Four electrons in a tilted lattice of three wells, in one dimension

Four electrons (ħ = m = 1) move in the continuum between hard walls at x = ±3, in the potential v(x) = −cos(πx) + 0.2x. They have the softened Coulomb repulsion w(r) = 2/√(r² + 0.0625). E is the lowest singlet, and E′ the lowest triplet.

Bounds, including those on w, one-electron levels and Onsager's cost, are rounded outwards (lower ones down, upper ones up). Gaps come from the printed numbers.

The lowest one-electron levels are:
orbital | free wavenumber | energy to first order in v | certified at least
1 | (1/6)π | 0.137 + 0 | −0.105
2 | (1/3)π | 0.548 + 0 | 0.321
3 | (1/2)π | 1.234 − 0.500 | 0.878
4 | (2/3)π | 2.193 + 0 | 2.283
Dropping w gives E ≥ −2 × 0.105 + 2 × 0.321 = 0.432, and w ≥ w(6) ≥ 0.333 for each of six pairs raises that to 2.430.

Onsager: w is positive definite, so the four electrons with countercharges 0.6, 0.7, 0.8 and 0.8 at −2.25, −1.25, 0.25 and 2 have energy ≥ 0, self-terms included. In place of their repulsion, v gains 0.6w(|x + 2.25|) + 0.7w(|x + 1.25|) + 0.8w(|x − 0.25|) + 0.8w(|x − 2|), at a cost of ½(4 + 0.6² + 0.7² + 0.8² + 0.8²)w(0) + 0.42w(1) + 0.56w(1.5) + 0.64w(1.75) + 0.48w(2.5) + 0.56w(3.25) + 0.48w(4.25) ≤ 27.747. The new levels give E ≥ 2 × 6.153 + 2 × 6.398 − 27.747 = −2.645, worse than dropping w.

A preliminary trial state gives E ≤ 9.67. Bazley's inequality w ≥ P[P(w + c)⁻¹P]⁻¹P − c holds for any projection P and shift c > 0. If P keeps the orbital products with energy under the cutoff 9.67 + 6c, all others stay at or above 9.67, and a finite matrix gives the bound. Projected singly, the pairs in the orbitals (1,1,2,2), even or odd under exchange, would trade means for harmonic means:
pair | number | ⟨w⟩ | 1/⟨1/(w + 0.1)⟩ − 0.1
(1,1) even | 1 | 3.020 | 1.839
(1,2) odd | 3 | 2.329 − 1.214 ≈ 1.115 | 0.947
(1,2) even | 1 | 2.329 + 1.214 ≈ 3.543 | 2.036
(2,2) even | 1 | 2.484 | 1.308
First order is about 0.432 + 3.020 + 3 × 1.115 + 3.543 + 2.484 ≈ 12.824. The cutoff 10.27 keeps 101 singlets and gives 9.414. The best trial state's main configurations in the first eight orbitals have these uncertified weights.
orbitals | energy | in that matrix's lowest state | in the best trial state
(1,1,2,3) | −2 × 0.105 + 0.321 + 0.878 = 0.989 | 0.5136 | 0.5063
(1,1,2,2) | −2 × 0.105 + 2 × 0.321 = 0.432 | 0.2905 | 0.2695
(1,2,3,4) | −0.105 + 0.321 + 0.878 + 2.283 = 3.377 | 0.0233 | 0.0270
(2,2,3,3) | 2 × 0.321 + 2 × 0.878 = 2.398 | 0.0234 | 0.0259
(1,1,2,4) | −2 × 0.105 + 0.321 + 2.283 = 2.394 | 0.0198 | 0.0171
(2,3,4,4) | 0.321 + 0.878 + 2 × 2.283 = 5.765 | 0.0112 | 0.0164
(1,1,3,4) | −2 × 0.105 + 0.878 + 2.283 = 2.951 | 0.0109 | 0.0126
all others | – | 0.1073 | 0.1252

Rayleigh–Ritz gives upper bounds, and gaps are relative to w's effect, 9.12.
c | cutoff | states | lower | upper | gap | time
0.1 | 10.27 | 101 | 9.41 | 9.63 | 2.4% | 50 ms
1 | 15.67 | 246 | 9.498 | 9.566 | 0.75% | 90 ms
3 | 27.67 | 820 | 9.536 | 9.554 | 0.20% | 0.40 s
So 9.536 ≤ E ≤ 9.554. The trial state has ⟨Σw⟩ ≈ 7.91 and largest natural occupations 1.807, 1.503, 0.518, 0.128.

The same method encloses the other states.
state | bound without w | main orbitals and weight | lower | upper | minus E
lowest triplet | 0.989 | (1,1,2,3), 78% | 9.640 | 9.659 | [0.086, 0.123]
lowest quintet | 3.377 | (1,2,3,4), 93% | 10.5642 | 10.5658 | [1.0102, 1.0298]
The ratio of the quintet's excitation energy to the triplet's lies in [8.2, 12.0].

Other repulsions give:
w | E | E′ − E
0.2/√(r² + 0.0625) | [1.5939, 1.5967] | [0.3440, 0.3489]
0.5/√(r² + 0.0625) | [3.1028, 3.1118] | [0.2073, 0.2243]
1/√(r² + 0.0625) | [5.377, 5.395] | [0.113, 0.166]
3/√(r² + 0.0625) | [13.334, 13.352] | [0.063, 0.106]